A triangle in the magnetic field B = 2.5

The vertices are (0, 0), (5, 1) and (3, 4). Bound the lowest eigenvalue λ₁ of the continuum (−i∇ − A)², with curl A = B and hard walls.

Bounds, including that on |A|, are rounded outwards (lower ones down, upper ones up). Percentages come from the printed bounds.

The flux is 2.5×8.5/2π = 3.38 quanta. Take A = B(0.1x − 0.6y + 0.9, 0.4x − 0.1y − 0.9).

corner | A/B | squared
(0, 0) | (0.9, −0.9) | 1.62
(5, 1) | (0.8, 1) | 1.64
(3, 4) | (−1.2, −0.1) | 1.45

So |A| ≤ 1.29B, and by the triangle inequality no √λₙ moves faster than 1.29 per unit of B. If the bound so carried for level n exceeds Ritz value n − 1, Lehmann–Goerisch restores tight lower bounds below n. Each step thus spends at least one level. At B = 0, where Lehmann–Goerisch starts the chain from Liu's bound on a higher level, 2.7982 ≤ λ₁ ≤ 2.7983. Each row carries one bound to the next field, checks it against the Ritz value below it, and encloses λ₁ there.

at the old B | new B | carried bound | Ritz | λ₁
λ₃₀ ≥ 56.02 | 0.02 | (√56.02 − 0.0258)² ≥ 55.63 | λ₂₉ ≤ 53.58 | 2.798 to 2.799
λ₂₉ ≥ 53.11 | 0.04 | (√53.11 − 0.0258)² ≥ 52.73 | λ₂₈ ≤ 51.37 | 2.798 to 2.799
λ₂₇ ≥ 50.31 | 0.1 | (√50.31 − 0.0774)² ≥ 49.21 | λ₂₆ ≤ 48.50 | 2.799 to 2.800
λ₂₆ ≥ 48.05 | 0.12 | (√48.05 − 0.0258)² ≥ 47.69 | λ₂₅ ≤ 46.17 | 2.799 to 2.800
λ₂₅ ≥ 45.74 | 0.18 | (√45.74 − 0.0774)² ≥ 44.69 | λ₂₄ ≤ 43.82 | 2.801 to 2.802
λ₂₂ ≥ 41.88 | 0.2 | (√41.88 − 0.0258)² ≥ 41.54 | λ₂₁ ≤ 41.00 | 2.802 to 2.803
λ₂₁ ≥ 40.26 | 0.24 | (√40.26 − 0.0516)² ≥ 39.60 | λ₂₀ ≤ 39.14 | 2.804 to 2.805
λ₂₀ ≥ 38.83 | 0.34 | (√38.83 − 0.129)² ≥ 37.23 | λ₁₉ ≤ 36.68 | 2.811 to 2.812
λ₁₉ ≥ 36.46 | 0.48 | (√36.46 − 0.1806)² ≥ 34.31 | λ₁₈ ≤ 33.90 | 2.824 to 2.825
λ₁₈ ≥ 33.64 | 0.52 | (√33.64 − 0.0516)² ≥ 33.04 | λ₁₇ ≤ 32.61 | 2.828 to 2.829
λ₁₇ ≥ 32.49 | 0.56 | (√32.49 − 0.0516)² ≥ 31.90 | λ₁₆ ≤ 31.43 | 2.833 to 2.834
λ₁₆ ≥ 31.29 | 0.62 | (√31.29 − 0.0774)² ≥ 30.43 | λ₁₅ ≤ 30.27 | 2.841 to 2.842
λ₁₅ ≥ 30.09 | 0.74 | (√30.09 − 0.1548)² ≥ 28.41 | λ₁₄ ≤ 28.18 | 2.859 to 2.860
λ₁₄ ≥ 28.06 | 0.84 | (√28.06 − 0.129)² ≥ 26.70 | λ₁₃ ≤ 26.49 | 2.877 to 2.878
λ₁₃ ≥ 26.43 | 1 | (√26.43 − 0.2064)² ≥ 24.35 | λ₁₂ ≤ 24.06 | 2.910 to 2.911
λ₁₂ ≥ 23.99 | 1.08 | (√23.99 − 0.1032)² ≥ 22.98 | λ₁₁ ≤ 22.66 | 2.928 to 2.929
λ₁₁ ≥ 22.63 | 1.22 | (√22.63 − 0.1806)² ≥ 20.94 | λ₁₀ ≤ 20.64 | 2.964 to 2.965
λ₁₀ ≥ 20.61 | 1.3 | (√20.61 − 0.1032)² ≥ 19.68 | λ₉ ≤ 19.48 | 2.986 to 2.987
λ₉ ≥ 19.45 | 1.5 | (√19.45 − 0.258)² ≥ 17.24 | λ₈ ≤ 17.00 | 3.048 to 3.049
λ₈ ≥ 16.97 | 1.6 | (√16.97 − 0.129)² ≥ 15.92 | λ₇ ≤ 15.74 | 3.081 to 3.082
λ₇ ≥ 15.72 | 1.82 | (√15.72 − 0.2838)² ≥ 13.55 | λ₆ ≤ 13.44 | 3.163 to 3.164
λ₆ ≥ 13.43 | 2.02 | (√13.43 − 0.258)² ≥ 11.60 | λ₅ ≤ 11.39 | 3.246 to 3.247
λ₅ ≥ 11.38 | 2.16 | (√11.38 − 0.1806)² ≥ 10.19 | λ₄ ≤ 10.01 | 3.308 to 3.309
λ₄ ≥ 9.999 | 2.48 | (√9.999 − 0.4128)² ≥ 7.558 | λ₃ ≤ 7.513 | 3.465 to 3.466
λ₃ ≥ 7.510 | 2.5 | (√7.510 − 0.0258)² ≥ 7.369 | λ₂ ≤ 5.345 | 3.47569 to 3.47570

After 25 steps with 651 quintic functions (7.2 s), 3.47569 ≤ λ₁ ≤ 3.47570, a width of 0.0015% of the magnetic shift, which is about 3.47570 − 2.7982 = 0.6775. Also 5.344 ≤ λ₂ ≤ 5.345. The Landau bound λ₁ ≥ B reaches 72% of λ₁, and the diamagnetic bound, which is the field-free 2.7982, reaches 81%. Uncertified, the field-free state has the position covariance C ≈ [0.283, 0.046; 0.046, 0.232], so its shift B² det C/tr C ≈ 0.771 in the best linear gauge is 1.14 times the true one.